An image state above a dielectric film

A film of thickness d = 20 and permittivity 2 lies on a metal, so v = (1/12)/z + (2/9)Σ (−1/3)ⁿ⁻¹/(z + 20n) over n ≥ 1. In atomic units H = −½ d²/dz² + V on the continuum z > 0, with a hard wall at 0 and V = −v. Enclose E, the lowest level.

Bounds are rounded outwards (lower ones down, upper ones up), and coefficients so as to raise the parabola. Gaps and percentages come from the printed numbers.

Near 0, v ≈ (1/12)/z + 0.009589, and far out v ≈ 0.25/z − 2.5/z². Since V ≥ −0.25/z, the Coulomb level with no nodes, n = 1, gives E ≥ −0.25²/(2·1²) = −1/32. V is concave in z², so it lies below the parabola −0.01298 + 0.00001091z² that touches at z = 18. Its frequency is ω = √0.00002182, so E ≤ −0.01298 + 1.5ω ≤ −0.00597.

The positive function ψ = z (z + 17)^(0.833) exp(−(397/3000)z) has
  Hψ/ψ = V − 157609/18000000 + (1/12)/z + (477701/3000000)/(z + 17) + 0.0695555/(z + 17)².
Interval arithmetic shows that this exceeds −0.00901 everywhere, so by Barta's theorem E does too.
Some values, each from the unrounded v:
z | z·v | V | parabola | Hψ/ψ
0.4 | 0.0871 | −0.218 | −0.0130 | −0.00876
1 | 0.0924 | −0.0924 | −0.0130 | −0.00879
3 | 0.108 | −0.0360 | −0.0129 | −0.00887
7 | 0.132 | −0.0189 | −0.0124 | −0.00895
10 | 0.145 | −0.0145 | −0.0119 | −0.00897
20 | 0.175 | −0.00873 | −0.00862 | −0.00897
30 | 0.191 | −0.00638 | −0.00316 | −0.00894
70 | 0.219 | −0.00313 | 0.0405 | −0.00886

Temple's E ≥ ⟨H⟩ − variance/(ρ − ⟨H⟩) needs a floor ρ under all but one level. Counting nodes in a staircase below V gives ρ = −0.00364. The trial φ = z (1 + (17/300)z)exp(−0.14z) has Hφ = z (121/90000 − (833/1500000)z)exp(−0.14z) + (V + (1/12)/z)φ, so ⟨H⟩ ≈ 0.005681 − 0.014633 = −0.008952, the first term being kinetic, with variance 3.93e-8. Subtracting 3.93e-8/0.00531 gives E ≥ −0.008960.

Lehmann's and Ritz's bounds from z (1 + (α − 1/12)z)exp(−αz), with a geometric sequence of α chosen afresh in each row. The moments (uncertified) are Ritz's, and the variance is that of the mixture with the highest Temple bound. Gaps are relative to the binding at the best upper bound.
functions | first α | ratio | ⟨z⟩ | ⟨v⟩ | variance | lower | upper | gap/binding | seconds, given the α
1 | 0.14 | – | 13.6 | 0.0146 | 3.9e-8 | −0.0089594 | −0.0089519 | 8.4e-4 | 0.02
2 | 0.089 | 1.5 | 14.0 | 0.0143 | 4.4e-9 | −0.00895618 | −0.00895602 | 1.8e-5 | 0.01
3 | 0.11 | 1.2 | 14.0 | 0.0144 | 9.9e-11 | −0.0089561300 | −0.0089561280 | 2.2e-7 | 0.01

So −0.0089561300 ≤ E ≤ −0.0089561280. Half of the variance comes from z < 7.4 with one function, and from z < 40 with 3. Relative to the binding energy, the earlier lower bounds fall short of the best upper one by 249% (Coulomb) and 0.60% (Barta). The state is bound by about 244 meV, 0.74 nm above the wall on average.

Some low levels:
level | parabola | lower | upper
1 | −0.00597 | −0.0089562 | −0.0089561
2 | −0.001893 | −0.0035749 | −0.0035748
3 | −0.000895 | −0.0019707 | −0.0019706
4 | −0.000511 | −0.0012535 | −0.0012534
The first two levels' upper bounds give binding energies in the ratio 2.5, against 4 for 1/z.